Pairing of 36 active electrons in shells of a cubic grain: quasi-spin bounds

Above 14 frozen levels, the model keeps four levels at ε = 0, 1, 4, 5 (in model units), with room for 6, 6, 6, 3 time-reversed pairs. Of the 36 electrons, one in level 1 and one in level 3 stay unpaired (seniority 2), and their fixed energy 4 is left out. With p_j pairs in level j, and S₊ = Σ S_j₊ creating a pair in any state,
H = 2 p₂ + 8 p₃ + 10 p₄ − G S₊S₋, G = 0.25.
Bound the lowest energy E in this sector.

Bounds are rounded outwards (lower ones down, upper ones up), and the terms that go into them to the safe side. Gaps come from the printed numbers, unless stated otherwise.

Blocking leaves Ω = 5, 6, 5, 3 places for 17 pairs. The levels are quasi-spins 5/2, 3, 5/2, 3/2, with S_j₊S_j₋ = p_j(Ω_j − p_j + 1). The Fermi sea p = (5, 6, 5, 1) gives E ≤ 62 − 0.25·(5·1 + 6·1 + 5·1 + 1·3) = 57.25. The total quasi-spin is ≤ 19/2, so its Casimir gives S₊S₋ ≤ 17·3 = 51 and E ≥ 62 − 0.25·51 = 49.25. The state φ that attains 51 fills each level to 17/19, and has energy (17/19)·82 − 12.75 ≤ 60.619.

Two-level pieces. Write H as a sum of three pieces, each with one step of the spectrum and a share of G, so that E is at least the sum of their minima. With q pairs above level k, a piece is tridiagonal in q, for two quasi-spins that Perron–Frobenius makes maximal.
k | piece | quasi-spins | q | lowest ≥
1 | 2 q − 0.0025 S₊S₋ | 5/2, 7 | 12 to 14 | 23.8970
2 | 6 q − 0.1525 S₊S₋ | 11/2, 4 | 6 to 8 | 30.9338
3 | 2 q − 0.095 S₊S₋ | 8, 3/2 | 1 to 3 | −0.4695
Piece 1 has diagonal (23.8975, 25.915, 27.9425) and off-diagonal −0.0025·(√130, √112). Shifted by −23.8970, its pivots are 0.000500, 0.393, 4.0 > 0.
Piece 2 has diagonal (31.5775, 36.815, 42.6625) and off-diagonal −0.1525·(√154, √160). Shifted by −30.9338, its pivots are 0.644, 0.317, 0.0028 > 0.
Piece 3 has diagonal (0.195, 0.77, 1.725) and off-diagonal −0.095·(8, √90). Shifted by 0.4695, its pivots are 0.665, 0.370, 0.00086 > 0.
Summing all three, E ≥ 54.361.

Hole pairs as bosons. The full levels have Σ 2ε_jΩ_j = 82, and S₊S₋ = S₋S₊ + 15. Since Ω_j − p_j ≥ S_j₋S_j₊/Ω_j, Cauchy–Schwarz shows that each of the 2 missing pairs takes away at most z, for any z > 10 with G Σ Ω_j/(z − 2ε_j) ≤ 1. At z = 11.8136 that sum is 0.25·(5/11.8136 + 6/9.8136 + 5/3.8136 + 3/1.8136) < 1, so E ≥ 82 − 3.75 − 2·11.8136 ≥ 54.622.

Cauchy–Schwarz. Here the hole ordering S₊S₋ = S₋S₊ + 15 does better. With weights w = 0.112, 0.163, 0.39, 0.335 of sum 1, S₋S₊ ≤ Σ S_j₋S_j₊/w_j, so H ≥ Σ f_j(p_j) − 3.75 with convex f_j:
f₁ = −(0.25/0.112)(p + 1)(5 − p), increments −6.696, −2.232, 2.232, 6.696, 11.161
f₂ = 2 p − (0.25/0.163)(p + 1)(6 − p), increments −4.135, −1.067, 2.000, 5.067, 8.135, 11.202
f₃ = 8 p − (0.25/0.39)(p + 1)(5 − p), increments 6.077, 7.359, 8.641, 9.923, 11.205
f₄ = 10 p − (0.25/0.335)(p + 1)(3 − p), increments 9.254, 10.746, 12.239
The 17 smallest increments end at 11.202 (next: 11.205) and give p = (5, 6, 4, 2), so E ≥ 0 + 12 + 28.7948 + 17.7611 − 3.75 ≥ 54.805.

Barta. No off-diagonal element of H is positive, so E is at least the least local energy Hψ/ψ of any ψ > 0. With the amplitude Π x_j^p_j on each placement of the 17 pairs, Hψ/ψ = Σ 2ε_j p_j − G[17 + (Σ p_j/x_j)(Σ (Ω_j − p_j) x_j)]. For x = 1, 0.831, 0.323, 0.154, the five lowest of the 10 fillings p and the highest are
(5, 6, 5, 1): 62 − 0.25·(17 + 34.1936·0.308) ≥ 55.117
(5, 6, 3, 3): 66 − 0.25·(17 + 40.9887·0.646) ≥ 55.130
(5, 4, 5, 3): 78 − 0.25·(17 + 44.7739·1.662) ≥ 55.146
(3, 6, 5, 3): 82 − 0.25·(17 + 45.1807·2) ≥ 55.159
(4, 5, 5, 3): 80 − 0.25·(17 + 44.9773·1.831) ≥ 55.161
(4, 6, 5, 2): 72 − 0.25·(17 + 39.6872·1.154) ≥ 56.300
So E ≥ 55.117.

The projected BCS state (S₁₊ + 0.82 S₂₊ + 0.3 S₃₊ + 0.14 S₄₊)¹⁷|blocked⟩/17! has a squared norm of about 8.44×10⁻⁸, the t¹⁷ coefficient of (1 + t)⁵ (1 + 0.6724 t)⁶ (1 + 0.09 t)⁵ (1 + 0.0196 t)³. It has ⟨p⟩ ≈ 4.95, 5.90, 4.43, 1.72 and, from unrounded values, Σ 2ε_j⟨p_j⟩ ≤ 64.45132 and ⟨S₊S₋⟩ ≥ 36.59263, so E ≤ 64.45132 − 0.25·36.59263 ≤ 55.3032. Barta's least and greatest local energies Hψ/ψ for a converged ψ > 0 (10 components, 10 ms) give 55.2993 ≤ E ≤ 55.2994, with ⟨p⟩ ≈ 4.95, 5.91, 4.43, 1.72. That upper bound is a gain of 1.9506 on the sea, of which this projected state misses 0.19%.

The column G = 0.25 gives the gap from each lower bound above to 55.2994, as a share of that gain. The other two use their own gains, and retuned, unrounded bounds.
method | G = 0.0625 | G = 0.25 | G = 1 | time
Casimir | 2627% | 310% | 44% | <1 ms
two-level pieces | 198% | 48% | 2.5% | 40 ms
bosons | 79% | 35% | 9.4% | 80 ms
Cauchy–Schwarz | 0.44% | 25% | 9.4% | 50 ms
Barta | 41% | 9.4% | 0.42% | 20 ms